Handy–Bessis bounds for the potential 3/r + r + r² (four dimensions, ℓ = 0)

A particle in four dimensions has H = p² + V(r), with V = 3/r + r + r² and ħ = 2m = 1. Its angular momentum is ℓ = 0. Bound the lowest level of this sector, E₀.

Bounds, including derived ones, are rounded outwards (lower ones down, upper ones up). Widths and widening factors come from the printed numbers, and keep two significant digits.

The reduced radial function u obeys −u″ + Uu = Eu, with U = 0.75r⁻² + 3r⁻¹ + r + r², and vanishes at the origin like r^(3/2). The lowest state has no node, so μₜ = ∫rᵗ Gu dr, with G = r^(3/2), are the moments of a positive measure. For a test function Gh, (H − E)Gh = GR with
  R = −h″ − 3r⁻¹h′ + (r² + r + 3r⁻¹ − E)h.
At E = E₀, ∫GRu dr = 0. Taking h = rᵗ gives
  μₜ₊₂ + μₜ₊₁ − Eμₜ + 3μₜ₋₁ − t(t + 2)μₜ₋₂ = 0
With μ₀ = 1, in terms of E, μ₁ and μ₋₁,
  μ₂ = E − μ₁ − 3μ₋₁
  μ₃ = −3 − E + μ₁ + Eμ₁ + 6μ₋₁
  μ₄ = 11 + E + E² − 4μ₁ − 2Eμ₁ − 6μ₋₁ − 3Eμ₋₁
  μ₅ = −11 − 7E − 2E² + 22μ₁ + 3Eμ₁ + E²μ₁ + 15μ₋₁ + 9Eμ₋₁

Their Hankel matrix must be positive, also when weighted by r⁻¹. For instance,
  μ₂ − μ₁² = E − μ₁ − 3μ₋₁ − μ₁² ≥ 0
  μ₁μ₃ − μ₂² = −E² − 3μ₁ + Eμ₁ + 6Eμ₋₁ + Eμ₁² − 9μ₋₁² ≥ 0
Where that fails, some h has R > 0, which the integral above forbids at E₀. At E = 7,
  h = r² − 6r + 9.4
  h′ = 2r − 6
  h″ = 2
  R = r⁴ − 5r³ − 3.6r² + 54.4r − 91.8 + 46.2r⁻¹
R is positive for r > 0, with minimum 0.21 at r ≈ 1.24. As h > 0 too, the local energy E + R/h exceeds E, and E₀ > 7 (Barta).
At E = 9,
  h = r⁴ − 9r³ + 26r² − 20r − 10.9
  h′ = 4r³ − 27r² + 52r − 20
  h″ = 12r² − 54r + 52
  R = r⁶ − 8r⁵ + 8r⁴ + 90r³ − 315.9r² + 382.1r − 169.9 + 27.3r⁻¹
R is positive for r > 0, with minimum 0.35 at r ≈ 2.01. Here h changes sign at r ≈ 2.49. Kept only where h < 0, so that hR < 0, the test function is a trial state of energy below E, so E₀ < 9.
The table has the best bounds found as more moments are used, each with an exactly checked h. Diagonalization guides the search for E. The interval's width is relative to the first excitation energy in this sector, E₁ − E₀ ≈ 4.20.

moments up to | matrix size | E₀ | width | seconds
r² | 2 | ≥ 4.9 | — | 0.02
r⁴ | 3 | ≥ 7.1 | — | 0.03
r⁶ | 4 | [7.1, 8.7] | 0.38 | 0.03
r⁸ | 5 | [7.67, 8.14] | 0.11 | 0.04
r¹⁰ | 6 | [7.879, 7.96] | 0.019 | 0.04
r¹² | 7 | [7.880, 7.904] | 0.0057 | 0.05
r¹⁴ | 8 | [7.8965, 7.9008] | 0.0010 | 0.07
r¹⁶ | 9 | [7.89845, 7.89901] | 1.3×10⁻⁴ | 0.07
r²⁰ | 11 | [7.898585, 7.898609] | 5.7×10⁻⁶ | 0.1
r²⁴ | 13 | [7.8985953, 7.89859605] | 1.8×10⁻⁷ | 0.2

With moments up to r¹⁰: leaving out the matrix weighted by r⁻¹ widens the interval to [−0.2, 14.3], by a factor of 180. Any positive factor may multiply both the measure and the test function, which changes the recursion. With moments up to r¹⁰, and factors scaled to the diagonalized state's size:

factor | E₀ | width
exp(−0.6r) | [7.856, 7.912] | 0.013
exp(−1.4r) | [7.890, 7.920] | 0.0071
exp(−4r) | [7.882, 7.908] | 0.0062
exp(−0.2r²) | [7.892, 7.9008] | 0.0021
exp(−0.5r²) | [7.89859591, 7.89859606] | 3.6×10⁻⁸
exp(−r²) | ≤ 7.913 | —

With the factor exp(−0.5r²),
  R = −h″ + (2r − 3r⁻¹)h′ + (r + 4 + 3r⁻¹ − E)h
  μₜ₊₁ + [2(t + 2) − E]μₜ + 3μₜ₋₁ − t(t + 2)μₜ₋₂ = 0
At E = 7.85,
  h = r³ − 16r² + 70r + 72
  h′ = 3r² − 32r + 70
  h″ = 6r − 32
  R = r⁴ − 13.85r³ + 70.6r² − 120.5r + 60.8 + 6r⁻¹
R is positive for r > 0, with minimum 0.48 at r ≈ 1.33. Also h > 0, so E₀ > 7.85.
At E = 7.914,
  h = r³ + 1000r² − 4800r − 4330
  h′ = 3r² + 2000r − 4800
  h″ = 6r + 2000
  R = r⁴ + 1002.086r³ − 4711r² + 7842.2r − 5452.38 + 1410r⁻¹
R is positive for r > 0, with minimum 25 at r ≈ 1.67. Here h changes sign at r ≈ 5.55, so E₀ < 7.914.

moments up to | E₀ with this factor | width | seconds
r² | ≥ 7.67 | — | 0.01
r⁴ | [7.862, 7.910] | 0.011 | 0.02
r⁶ | [7.8949, 7.89888] | 9.5×10⁻⁴ | 0.02
r⁸ | [7.898551, 7.8985979] | 1.1×10⁻⁵ | 0.03
r¹⁰ | [7.89859591, 7.89859606] | 3.6×10⁻⁸ | 0.03

Together, these bounds put E₀ in [7.89859591, 7.89859605].

Perturbation theory about the Coulomb potential −4.2/r, whose lowest state is r^(3/2) exp(−1.4r), multiplies that state by 1 + h₁ + h₂ + …, with
  h₁ = (14112r − 2925r² − 700r³)/5880
  h₂ = (8469693531r² − 3447555300r³ − 237401325r⁴ + 231525000r⁵ + 24010000r⁶)/3388291200
Its partial sums, of the terms as rounded, compare with the best bounds on E₀ as follows.

order | energy term | sum | (sum − nearer bound)/(E₁ − E₀)
0 and 1 | 10706/1225 ≈ 8.740 | 8.740 | 0.20
2 | ≈ −2.718 | 6.022 | −0.45
3 | ≈ 18.067 | 24.089 | 3.9
4 | ≈ −276.265 | −252.176 | −62

Let E* be the lowest level for ℓ = 1. With test functions r^(5/2) exp(−0.5r²) h,
  R = −h″ + (2r − 5r⁻¹)h′ + (r + 6 + 3r⁻¹ − E)h
  μₜ₊₁ + [2(t + 3) − E]μₜ + 3μₜ₋₁ − t(t + 4)μₜ₋₂ = 0
  μ₋₁ = (−6 + E − μ₁)/3
  μ₂ = (−39 + 5E − 29μ₁ + 3Eμ₁)/3
  μ₃ = (426 − 89E + 5E² + 281μ₁ − 59Eμ₁ + 3E²μ₁)/3
At E = 9.634,
  h = r³ − 12.5r² + 38.7r + 65
  h′ = 3r² − 25r + 38.7
  h″ = 6r − 25
  R = r⁴ − 10.134r³ + 37.125r² − 56.7358r + 29.89 + 1.5r⁻¹
R is positive for r > 0, with minimum 0.13 at r ≈ 1.60. Also h > 0, so E* > 9.634.
At E = 9.7,
  h = r³ + 1000r² − 4000r − 6500
  h′ = 3r² + 2000r − 4000
  h″ = 6r + 2000
  R = r⁴ + 1002.3r³ − 3697r² + 3279r + 50 + 500r⁻¹
R is positive for r > 0, with minimum 85 at r ≈ 1.91. Here h changes sign at r ≈ 5.22, so E* < 9.7.
Moments up to r¹⁰ put E* in [9.64422870, 9.64422922], and E* − E₀ in [1.74563265, 1.74563331].